Ranking 4 shapes of H₆⁵⁺

Shape I: Sites 1–6 are fixed at (0,2,0), (1,1,1), (1,3,3), (2,0,0), (2,2,2) and (3,1,3), in units of 0.9/√3.
Shape II: Sites 1–6 are fixed at (0,1,2), (1,0,1), (2,1,0), (2,3,2), (3,2,1) and (4,3,0), in units of 0.9/√3.
Shape III: Sites 1–6 are fixed at (0,2,1), (1,1,0), (1,3,2), (2,0,1), (2,2,3) and (3,1,2), in units of 0.9/√3.
Shape IV: Sites 1–6 are fixed at (0,0,2), (0,2,0), (1,1,1), (1,3,3), (2,2,2) and (3,3,1), in units of 0.9/√3.
Each site holds a proton. An electron in ℝ³ has H = −½Δ − Σ Zᵢ/rᵢ in atomic units, Zᵢ being the 6 charges and rᵢ its distances to them. How do I, II, III and IV rank by the ground energy E, and by E + U with the nuclear repulsion U?

Bounds are rounded outwards (lower ones down, upper ones up). Differences and the percentage come from the printed bounds.

First, each one's point group, its repulsion, and the upper bound from an atomic orbital exp(−Zᵢrᵢ) on the best site:
I (C₂h): U = 5/0.9 + 6/√2.16 + 2/√2.97 + 2/√5.13 is in [11.6815, 11.6816]. Site 2 feels the potential 3/0.9 + 2/1.47 ≈ 4.69, and gives E ≤ −3.96.
II (C₁): U = 5/0.9 + 6/√2.16 + 2/√2.97 + 1/√5.13 + 1/√6.48 is in [11.6329, 11.6330]. Site 5 feels the potential 3/0.9 + 1/1.47 + 1/1.72 ≈ 4.60, and gives E ≤ −3.90.
III (D₃d): U = 6/0.9 + 6/√2.16 + 3/√2.97 is in [12.4899, 12.4900]. Site 1 feels the potential 2/0.9 + 2/1.47 + 1/1.72 ≈ 4.16, and gives E ≤ −3.73.
IV (C₂): U = 5/0.9 + 6/√2.16 + 3/√2.97 + 1/√5.13 is in [11.8203, 11.8204]. Site 3 feels the potential 3/0.9 + 2/1.47 ≈ 4.69, and gives E ≤ −3.96.

By Lieb's monotonicity theorem, E can't fall if none of the 15 distances shrinks.
E(IV) ≤ E(I): sending IV's sites 1–6 to I's 1, 4, 2, 3, 5, 6 stretches R₂₄ from 1.72 to 2.26.

Write E = −k²/2. Relative to −½Δ + k²/2, each k/rᵢ has the eigenvalue 1/n on the nth shell of Sturmians (hydrogen orbitals with exponent k) about its site. Raising these to 1/(N+1) past shell N can only strengthen the attraction, and dropping them only weaken it, so finite matrices enclose E (Birman–Schwinger). The table has these enclosures, and how many of the 6 pairs they order.
N | I | II | III | IV | by E | by E+U | time
2 | [−5.21, −3.74] | [−5.16, −3.69] | [−5.30, −3.98] | [−5.24, −3.82] | 0 | 0 | 90 ms
4 | [−4.949, −4.853] | [−4.88, −4.76] | [−5.082, −5.004] | [−5.002, −4.919] | 4 | 3 | 0.1 s
6 | [−4.933, −4.910] | [−4.856, −4.831] | [−5.068, −5.047] | [−4.987, −4.966] | 6 | 6 | 0.3 s
8 | [−4.9286, −4.9191] | [−4.852, −4.841] | [−5.0635, −5.0550] | [−4.9828, −4.9737] | 6 | 6 | 1.3 s

With the best bounds above, the differences in E are IV − III in [0.072, 0.090], I − IV in [0.045, 0.064] and II − I in [0.067, 0.088]. So III < IV < I < II. The widest enclosure is 5.4% of the least difference between III and II, 0.203. The single orbitals wrongly put I below III, II below III and IV below III. The differences in E + U are II − I in [0.018, 0.040], IV − II in [0.045, 0.066] and III − IV in [0.579, 0.598]. So I < II < IV < III. I beats II although its nuclei repel more.